A strict-correlation bound on the ground state of three electrons hopping on 8 sites of a honeycomb lattice

A finite lattice model has three spin-polarized electrons, at most one per site. Along two unit vectors at 60°, the sites are A (3,0), B (4,0), C (2,1), D (4,1), E (2,2), F (3,2), G (0,3), H (1,3):

     A B
    C   D
     E F
  G H

The Coulomb pair energy 120/r is rounded to w = 120, 69, 60, 45, 40, 35, 33 at squared distances r² = 1, 3, 4, 7, 9, 12, 13. An attraction −w to G (−170 on the site itself) gives the rounded site energies v = A −40, B −33, C −60, D −35, E −69, F −45, G −170, H −120. With n_i counting the particles on site i, the Hamiltonian is Ĥ = T + Σ v_i n_i + W, where W is the total repulsion and T hops with amplitude −t = −20 along the bonds AB, AC, BD, CE, DF, EF, EH, GH. E₀ is its lowest eigenvalue.

Bounds are rounded outwards (lower ones down, upper ones up). Gaps come from the printed numbers.

The pair energies are
    B   C   D   E   F  G   H
A 120 120  69  69  60 40  45
B      69 120  60  69 33  40
C          60 120  69 60  69
D              69 120 35  45
E                 120 69 120
F                     45  69
G                        120

Upper bounds. Without hopping, the best configuration (list of occupied sites) is BGH, with repulsion 33 + 40 + 120 = 193 and site energy −323, so E₀ ≤ −130. A trial vector from diagonalizing 56 states gives E₀ ≤ −177.72, with ⟨n⟩ = A 0.23, B 0.51, C 0.09, D 0.23, E 0.39, F 0.09, G 0.98, H 0.48. Gaps are relative to the 47.72 that hopping gains.

Lower bounds. For any potential u, Ĥ = (T + Σ (v_i + u_i) n_i) + (W − Σ u_i n_i). The first part describes free fermions, and is at least the sum of its lowest filled levels, which are rounded down here. The second is classical, and is at least its minimum over the 56 configurations.
1. Take u = 0. The filled levels sum to −177.48 − 121.72 − 88.67 = −387.87. The classical minimum is 144, at ADG. So E₀ ≥ −243.87 (gap 139%).
2. Take u = −v, which leaves bare hopping. The filled levels sum to −42.72 − 28.29 − 20.00 = −91.01. The classical minimum is 193 − 323 = −130, at BGH. So E₀ ≥ −221.01 (gap 91%).
3. Take the mean field of the trial occupations, Σ_{j≠i} w_ij ⟨n_j⟩, rounded and shifted: u = (53, 15, 94, 48, 81, 79, 0, 90). The filled levels sum to −172.85 − 39.05 − 35.06 = −246.96. The classical minimum is 174 − 232 = −58, at CDH. So E₀ ≥ −304.96 (gap 267%).
4. Maximize over u, which is Kohn–Sham theory with the strictly correlated functional, and round: u = (12, 0, 41, 7, 55, 26, 67, 86). The filled levels sum to −108.72 − 66.17 − 49.36 = −224.25. The classical minimum is 145 − 105 = 40, at AFG (tied with AGH, BEG, BGH, CDG, CDH, CFG and DGH). So E₀ ≥ −184.25 (gap 14%).

Before u is rounded, mixtures of the free ground states and of the classical minima share one density, A 0.23, B 0.49, C 0.16, D 0.23, E 0.41, F 0.16, G 0.96, H 0.34 (uncertified; rounding makes them total 2.98). The determinant of the filled levels is itself a trial state, with energy at most −173.5. The gap of 6.53 has two sources: the trial vector lies 2.45 above step 4's sum of levels and 4.08 above its classical minimum. Eight of the vector's likeliest configurations are
configuration | repulsion W | Σu | W − Σu above its minimum | probability
BGH | 33 + 40 + 120 = 193 | 153 | 0 | 0.216
BEG | 60 + 33 + 69 = 162 | 122 | 0 | 0.201
DGH | 35 + 45 + 120 = 200 | 160 | 0 | 0.109
AGH | 40 + 45 + 120 = 205 | 165 | 0 | 0.109
DEG | 69 + 35 + 69 = 173 | 129 | 4 | 0.086
AEG | 69 + 40 + 69 = 178 | 134 | 4 | 0.086
BCG | 69 + 33 + 60 = 162 | 108 | 14 | 0.040
BFG | 69 + 33 + 45 = 147 | 93 | 14 | 0.039

Changing the hopping, with u optimized anew and each gap relative to that hopping's gain:
t | E₀ ≥, with u = 0 | E₀ ≥, best u | E₀ ≤ | gap
2 | −215.6 | −131.5199 | −131.4925 | 1.8%
8 | −222.2 | −144.33 | −142.89 | 11%
20 | −243.9 | −184.25 | −177.72 | 14%
80 | −447.5 | −421.80 | −405.07 | 6.1%
200 | −962.7 | −933.19 | −913.18 | 2.6%